Four spin-polarized electrons on Haldane's sphere at 2l = 10 with Coulomb repulsion

N = 4 spin-polarized electrons share the 11 orbitals of one Landau level on a sphere, a finite shell with l = 5. That is one flux quantum above the value 2l = 3 N − 3 of Laughlin's ν = 1/3 state. With n_m the number of pairs of angular momentum 2l − m (m odd), and Haldane's pseudopotentials V_m as coefficients,
H = 0.4955 n₁ + 0.3262 n₃ + 0.2722 n₅ + 0.2475 n₇ + 0.2363 n₉.
These are the rounded values for 1/r (in units of e²/εℓ) in the n = 0 Landau level, with r the chord in magnetic lengths ℓ and radius √5. There is no neutralizing background. Bound the ground-state energy E.

Bounds are rounded outwards (lower ones down, upper ones up), and the certificate's constant down. Gaps come from the printed numbers.

The 5 numbers n_m ≥ 0 sum to 6. Spread evenly over the pair states they give 2.154, the mean energy of all 330 states. The occupations 10000011100 of the L_z orbitals give E ≤ 1.917. An unrestricted determinant (50 ms) gives E ≤ 1.868. The best vector in 24 occupation states (10 ms) gives E ≤ 1.787. Gaps to the best upper bound are given as shares of the 0.367 gained below that mean.

Minimizing ⟨H⟩ over mean n_m, under conditions that every state obeys, bounds E from below. The rank-k density multipole has the square G_k = 4 + 2 Σ R_k(m) n_m ≥ 0, where the 6j symbol in R_k(m) = 11(−1)^m{5 5 10−m; 5 5 k} makes it a polynomial in x = (10 − m)(11 − m)/60 − 1: R₁ = x, R₂ = (60 x² + x − 20)/39.
With G₁ alone, the minimum 1.757 has n₃ = 30/13 and n₅ = 48/13, where R₁ ≈ −0.067, −0.500 and G₁ = 0. Dually, with rounded multipliers, every V_m ≥ 0.3345 + 0.1246 R₁, and Σ R_k n_m ≥ −2, so E ≥ 6·0.3345 − 2·0.1246 ≥ 1.757.
Each row gives the bound, and the multipole that its minimum violates most, both from unrounded n_m.
conditions | E ≥ | gap | worst multipole | time
G_k, k ≤ 1 | 1.757 | 8.2% | all ≥ 0 | <1 ms
Onsager's choice, subtracting the potential's own multipole expansion, gives 0.918 (gap 237%).

A rounded certificate for the full linear program subtracts
0.062 G₁
from H, leaving the constant −0.2480 and pair energies ≥ 0.3342. So E ≥ 6·0.3342 − 0.2480 ≥ 1.757. The best trial state's excess of 0.030 over that sits, by unrounded values, in G₁ (43%), n₇ (27%), n₉ (22%), n₁ (5%) and n₃ (3%).

For cubic O, O†O + OO† has no three-body part, so it constrains the n_m too. Its positivity for O = a†a†a† (T1: 11 blocks up to 2×2, 20 ms) gives 1.761 (gap 7.1%). Adding O = a†a†a (T2: 15 blocks up to 5×5, 50 ms) gives 1.765 (gap 6.0%). In all, 1.765 ≤ E ≤ 1.787, with the lower bound from the run with T2, whose own certificate isn't printed.

The mean n_m at each optimum, and the structure factor from all the unrounded n_m (uncertified):
m | x | spread evenly | linear program | + T1, T2 | best trial
1 | 0.50 | 2.07 | 0 | 0.00 | 0.01
3 | −0.07 | 1.64 | 2.31 | 2.72 | 3.24
5 | −0.50 | 1.20 | 3.69 | 2.69 | 1.83
7 | −0.80 | 0.76 | 0 | 0.57 | 0.62
9 | −0.97 | 0.33 | 0 | 0.02 | 0.28
G_k/4 for k = 1, …, 10, linear program: 0, 0.15, 1.92, 1.00, 0.65, 1.27, 0.65, 0.03, 0.42, 0.89.
+ T1, T2: 0.00, 0.26, 1.68, 1.14, 0.89, 0.90, 0.58, 0.30, 0.43, 0.82.
Best trial: 0.05, 0.32, 1.39, 1.43, 0.94, 0.67, 0.46, 0.42, 0.60, 0.72.

Adding ⟨H⟩ ≤ 1.787 and extremizing each quantity proves that every ground state has ⟨n₁⟩ ≤ 0.25, 2.02 ≤ ⟨n₃⟩ ≤ 3.81, 3.49 ≤ ⟨G₄⟩ ≤ 8.17 and G₁ ≤ 0.317. As L(L + 1) = 30 G₁, its angular momentum is L ≤ 2, out of a possible 14.